Ground state of 5 logarithmic charges on the half-line x > −4 beside 2 fixed charges

5 classical unit charges move on the half-line x > −4, with the pair energy −ln|x − x′|. Each also has the energy U(x) = (1/2)x − 5 ln|x + 4| − ln|x|, from a uniform field, a charge 5 fixed at −4 and a charge 1 fixed at 0. Find the lowest energy E₀, and how many charges lie on each side of 0.

Bounds, including the cost of any other n, are rounded outwards (lower ones down, upper ones up). Gaps come from the printed bounds.

With the order fixed, and the number n of charges left of 0, every term is convex, so the energy lies above its tangent plane and a stationary point is that sector's minimum. Following Stieltjes, let y = Π(x − x_i). The force on x_i from the other mobile charges is y″/(2y′), and must equal U′ = 1/2 − 5/(x + 4) − 1/x. So (x² + 4x)y″ + (−x² + 8x + 8)y′ vanishes at all 5 zeros of y, and is a multiple of y. The leading power fixes the factor as −5x + λ, with λ still free.

Moving −5xy to the left leaves a tridiagonal eigenvalue problem for λ:
1 ↦ 5x
x ↦ 4x² + 8x + 8
x² ↦ 3x³ + 18x² + 24x
x³ ↦ 2x⁴ + 30x³ + 48x²
x⁴ ↦ x⁵ + 44x⁴ + 80x³
x⁵ ↦ 60x⁵ + 120x⁴
The leading minors of λ minus this matrix, by the three-term recursion, are
λ
λ² − 8λ − 40
λ³ − 26λ² + 8λ + 720
λ⁴ − 56λ³ + 644λ² + 1632λ − 15840
λ⁵ − 100λ⁴ + 2948λ³ − 22544λ² − 88928λ + 581760
λ⁶ − 160λ⁵ + 8828λ⁴ − 192704λ³ + 1186432λ² + 5721600λ − 33004800

The last has 6 real roots. Each gives a y with a different n, as isolating its zeros in interval arithmetic shows, so every sector is covered. Σx and E use the unrounded zeros.
λ | Σx | zeros | n | E, at least
−5.071 | 65.071 | 3.237, 6.994, 11.633, 17.541, 25.666 | 0 | −69.629555
4.172 | 55.828 | −1.112, 5.568, 10.399, 16.398, 24.576 | 1 | −67.9183
16.087 | 43.913 | −1.712, −0.604, 8.46, 14.73, 23.038 | 2 | −63.2015
30.605 | 29.395 | −2.132, −1.155, −0.382, 12.19, 20.873 | 3 | −55.0629
47.515 | 12.485 | −2.444, −1.592, −0.833, −0.266, 17.62 | 4 | −43.0900
66.691 | −6.691 | −2.684, −1.941, −1.237, −0.632, −0.198 | 5 | −26.8226
Each sector attains its E, so −69.629555 ≤ E₀ ≤ −69.629554, with n = 0. Any other n costs at least 1.7 more. For n = 0, y ≈ x⁵ − 65.07x⁴ + 1537x³ − 16227x² + 75154x − 118600.

Cluster bounds, for comparison. Averaging over all subsets of m charges, E is 20/(m(m − 1)) times the mean energy of a subset in the weaker field tU, with t = (m − 1)/4. The same equation gives a subset's minimum. The last column is the gap per pair, relative to the unit coupling.
m | t | best positions | minimum | factor | lower bound | gap
2 | 1/4 | 5.038, 20.932 | −7.45625 | 10 | −74.563 | 49%
3 | 1/2 | 4.05, 11.616, 23.34 | −21.54982 | 10/3 | −71.833 | 22%
4 | 3/4 | 3.549, 8.547, 15.215, 24.728 | −42.28649 | 5/3 | −70.478 | 8.5%